Bounds from concavity in the Hubbard model on the two-leg ladder at n = 1

Spin-½ electrons move on an infinite one-dimensional lattice with sites A and B in each cell. Each cell's bonds, with the far end's cell offset in brackets, are of two types:
  α (legs): A–A(1), B–B(1), with t = 1
  β (rungs): A–B, with t = 1.5
Each site has three bonds.

  H = −Σ_bonds t T_ij + Σ_sites (U/2) q_i²,

with T_ij = Σ_σ (c†_iσ c_jσ + h.c.) and q_i = n_i − 1. Here U = 2. There is n = 1 electron per site, and e is the ground-state energy per site. Let x = 1.5 be the hopping on the β bonds. What do energy bounds at other values of x prove about w = ⟨∂H/∂x⟩ per site, in any ground state at x = 1.5?

Bounds on e and w are rounded outwards (lower ones down, upper ones up). Gaps come from the printed numbers.

Here w = −0.5⟨T_ij on β bonds⟩, averaged over equivalent terms. The ground state at x = 1.5 is a trial state at any other x, so e(x) ≤ e(1.5) + (x − 1.5)w. A lower bound at a larger x therefore limits w from below, and one at a smaller x from above.

Lower bounds come from Anderson's argument. In a symmetry-averaged state equivalent terms have equal means, so one cell of H has the same mean as any cluster operator h with the same total coefficient for each type of term. That mean is at least the lowest level of h over all particle numbers. All sites are equivalent. The coefficients are optimized on the sites A0 B0 A1 B1, and then on A0 B0 A1 B1 A2 B2 A3 B3, there with T_ij and S_i·S_j allowed on further pairs (S_i the spin at i), in 3 s a point. Sites are named by position, so B1 is site B of cell 1. Upper bounds are from matrix-product states of bond dimension up to 56. The gap between the two is given relative to the energy that the upper bound gains over uncorrelated sites, filled at random so as to minimize just the on-site terms. These have energy 0.

At x = 1.5, with sites numbered from 1 as listed, the coefficients on four sites round to
  h = −2(T_13 + T_24)/2 − 1.5(T_12 + T_34)/2 + 2(q_1² + q_2² + q_3² + q_4²)/4.
With 0, 1, 2, … electrons the lowest levels are about 2.00, −0.25, −2.29, −2.81, −3.158, −2.81, −2.29, −0.25, 2.00. The proved minimum gives e ≥ −3.1577/2 ≥ −1.579.

At x = 3, the coefficients on four sites round to
  h = −2(T_13 + T_24)/2 − 3(T_12 + T_34)/2 + 2(q_1² + q_2² + q_3² + q_4²)/4.
The levels are about 2.00, −1.00, −3.78, −4.54, −5.099, −4.54, −3.78, −1.00, 2.00. The proved minimum gives e ≥ −5.0986/2 ≥ −2.550.

The table's other lower bounds, including all those on 8 sites, come from separate certificates that are not shown. Unless stated otherwise, what follows uses the better lower bound in each row.
x | lower bound, 4 sites | lower bound, 8 sites | upper bound | gap
0 | −1.562 | −0.981 | – | –
0.375 | −1.563 | −0.984 | – | –
0.75 | −1.564 | −1.017 | −0.916 | 11%
1.125 | −1.569 | −1.129 | – | –
1.5 | −1.579 | −1.306 | −1.207 | 8.2%
2.25 | −1.845 | −1.816 | – | –
3 | −2.550 | −2.545 | −2.544 | 0.039%
4.5 | −4.030 | −4.029 | – | –
6 | −5.522 | −5.522 | – | –

The chords from x = 1.5 are:
  to 0: w ≤ (−1.207 + 0.981)/1.5 ≤ −0.150
  to 0.375: w ≤ (−1.207 + 0.984)/1.125 ≤ −0.198
  to 0.75: w ≤ (−1.207 + 1.017)/0.75 ≤ −0.253
  to 1.125: w ≤ (−1.207 + 1.129)/0.375 ≤ −0.208
  to 2.25: w ≥ (−1.816 + 1.207)/0.75 ≥ −0.812
  to 3: w ≥ (−2.545 + 1.207)/1.5 ≥ −0.892
  to 4.5: w ≥ (−4.029 + 1.207)/3 ≥ −0.941
  to 6: w ≥ (−5.522 + 1.207)/4.5 ≥ −0.959
So −0.812 ≤ w ≤ −0.253, from x = 2.25 and 0.75. The trial state has −0.554 (uncertified). With four sites the range is −0.851 to 0.237. The short chord to 1.125 is not the best, and over so small a step the gap 0.099 amounts to 0.26 in w.

At x = 0.75 the best chords go to 1.5 and 0: w ≥ (−1.306 + 0.916)/0.75 ≥ −0.520 and w ≤ (−0.916 + 0.981)/0.75 ≤ 0.087, against −0.239 in the trial state.
At x = 3 the best chords go to 4.5 and 2.25: w ≥ (−4.029 + 2.544)/1.5 ≥ −0.990 and w ≤ (−2.544 + 1.816)/0.75 ≤ −0.970, against −0.983 in the trial state.
Thus w falls by at least 0.45 from x = 0.75 to 3. Concavity also fills in the table: e(1.875) is at least the average of −1.306 and −1.816, so at least −1.561, and at most −1.207 + 0.375 × (−0.253) ≤ −1.301.